Necessary and sufficient conditions for the well e^(−r) + 12r e^(−4r) to bind

In the continuum in three dimensions, H = −∇² − g v(r) (ħ = 1, mass ½), with v(r) = e^(−r) + 12r e^(−4r). For angular momenta ℓ = 0, 1, 3, 4, 5, 7 and 10, bound the coupling at which the first bound state appears.

Bounds and their coefficients are rounded outwards (lower bounds down, sufficient couplings up). The table of lower bounds and the errors come from the printed numbers.

With t = ln r and λ = ℓ + ½, a sector binds exactly when some w(t), which stands for √r times the radial function, has ∫(w′² + λ²w²) dt < g∫q w² dt, where q = r²v. Hölder's inequality and the sharp Sobolev inequality on the line then require g^p I(p) ≥ C(2λ)^(2p−1), with I(p) = ∫q^p dt and C = p^p Γ(p)²/((p − 1)^(p−1) Γ(2p)) (Glaser–Martin–Grosse–Thirring). p = 1 is Bargmann's condition.

I(1) = ∫ [r e^(−r) + 12r²e^(−4r)] dr = 1 + 3/8 = 11/8 = 1.375, so g ≥ 16λ/11
I(5/4) = ∫ r^(3/2) (e^(−r) + 12r e^(−4r))^(5/4) dr ≈ 1.10452, so g ≥ 2.3813λ^(6/5)
I(3/2) = ∫ r²(e^(−r) + 12r e^(−4r))^(3/2) dr ≈ 0.903628, so g ≥ 2.7322λ^(4/3)
I(2) = ∫ [r³e^(−2r) + 24r⁴e^(−5r) + 144r⁵e^(−8r)] dr = 3/8 + 576/3125 + 135/2048 = 4001523/6400000 ≈ 0.625238, so g ≥ 2.9206λ^(3/2)
I(3) = ∫ [r⁵e^(−3r) + 36r⁶e^(−6r) + 432r⁷e^(−9r) + 1728r⁸e^(−12r)] dr = 40/243 + 5/54 + 8960/177147 + 35/2592 = 1821265/5668704 ≈ 0.321284, so g ≥ 2.8193λ^(5/3)
I(4) = ∫ [r⁷e^(−4r) + 48r⁸e^(−7r) + 864r⁹e^(−10r) + 6912r¹⁰e^(−13r) + 20736r¹¹e^(−16r)] dr ≈ 0.173153, so g ≥ 2.6600λ^(7/4)
I(6) = ∫ [r¹¹e^(−6r) + 72r¹²e^(−9r) + 2160r¹³e^(−12r) + 34560r¹⁴e^(−15r) + 311040r¹⁵e^(−18r) + 1492992r¹⁶e^(−21r) + 2985984r¹⁷e^(−24r)] dr ≈ 0.0538033, so g ≥ 2.4282λ^(11/6)
p → ∞ is Hardy's bound. q peaks at r ≈ 1.31, where dq/dr = −r(r − 2)e^(−r) − 12r²(4r − 3)e^(−4r) vanishes, and q ≤ 0.60603 gives g ≥ 1.6500λ².

The resulting lower bounds on g are:
ℓ | p = 1 | 5/4 | 3/2 | 2 | 3 | 4 | 6 | ∞
0 | 0.727 | 1.036 | 1.0842 | 1.032 | 0.888 | 0.790 | 0.681 | 0.412
1 | 2.18 | 3.87 | 4.69 | 5.36 | 5.541 | 5.40 | 5.10 | 3.71
3 | 5.09 | 10.7 | 14.5 | 19.1 | 22.7 | 23.82 | 24.140 | 20.2
4 | 6.54 | 14.4 | 20.2 | 27.8 | 34.5 | 36.9 | 38.26 | 33.4
5 | 8.00 | 18.4 | 26.5 | 37.6 | 48.3 | 52.5 | 55.28 | 49.9
7 | 10.9 | 26.7 | 40.1 | 59.9 | 81.0 | 90.4 | 97.6 | 92.8
10 | 15.2 | 40.0 | 62.8 | 99.3 | 141 | 162 | 180 | 181

Martin's s-wave condition is g² ∫v dr ∫r²v dr ≥ 1. Here ∫v dr = 1 + 3/4 = 7/4 = 1.75 and ∫r²v dr = 2 + 9/32 = 73/32 = 2.28125, so g ≥ 0.50.

Any trial w gives a sufficient coupling, the left side's integral over the right's. Calogero's has a kink at r = R, and the Sobolev optimizers are smooth.
ℓ = 0: √min(r/R, R/r) with R = 1.3 gives 1/0.77231, or 1.30. √sech(ln(r/1.3)) gives (3π/8)/1.08015, or 1.0907.
ℓ = 1: min(r/R, R/r)^(3/2) with R = 1.3 gives 3/0.37049, or 8.10. sech²(3 ln(r/1.3)/4) gives (24/5)/0.859773, or 5.583.
ℓ = 3: min(r/R, R/r)^(7/2) with R = 1.3 gives 7/0.17047, or 41.1. sech⁵(7 ln(r/1.4)/10) gives (512/33)/0.640614, or 24.220.
ℓ = 4: min(r/R, R/r)^(9/2) with R = 1.3 gives 9/0.13344, or 67.5. sech⁵(9 ln(r/1.4)/10) gives (1536/77)/0.518094, or 38.51.
ℓ = 5: min(r/R, R/r)^(11/2) with R = 1.3 gives 11/0.10952, or 100.5. sech⁸(11 ln(r/1.4)/16) gives (32768/1105)/0.530231, or 55.928.
ℓ = 7: min(r/R, R/r)^(15/2) with R = 1.3 gives 15/0.080544, or 187. sech⁸(15 ln(r/1.4)/16) gives (98304/2431)/0.399724, or 101.17.
ℓ = 10: min(r/R, R/r)^(21/2) with R = 1.3 gives 21/0.057623, or 365. sech⁸(21 ln(r/1.3)/16) gives (688128/12155)/0.289708, or 195.5.

A validated node count gives the true thresholds, and relative errors are measured from the middle of its interval. The table has them for the better upper bound and for the best finite p above. Its last columns share out the latter's loss, unless that is negligible, between the two inequalities, in the true state (uncertified).
ℓ | between | upper bound's error | p | its error | Hölder's share | Sobolev's
0 | 1.08954 and 1.08955 | 0.11% | 3/2 | 0.49% | 85% | 15%
1 | 5.5702 and 5.5703 | 0.23% | 3 | 0.53% | 75% | 25%
3 | 24.1833 and 24.1834 | 0.15% | 6 | 0.18% | 70% | 30%
4 | 38.392 and 38.393 | 0.31% | 6 | 0.35% | 56% | 44%
5 | 55.8879 and 55.8880 | 0.072% | 6 | 1.1% | 49% | 51%
7 | 100.753 and 100.754 | 0.41% | 6 | 3.1% | 47% | 53%
10 | 192.77 and 192.78 | 1.4% | 6 | 6.6% | 47% | 53%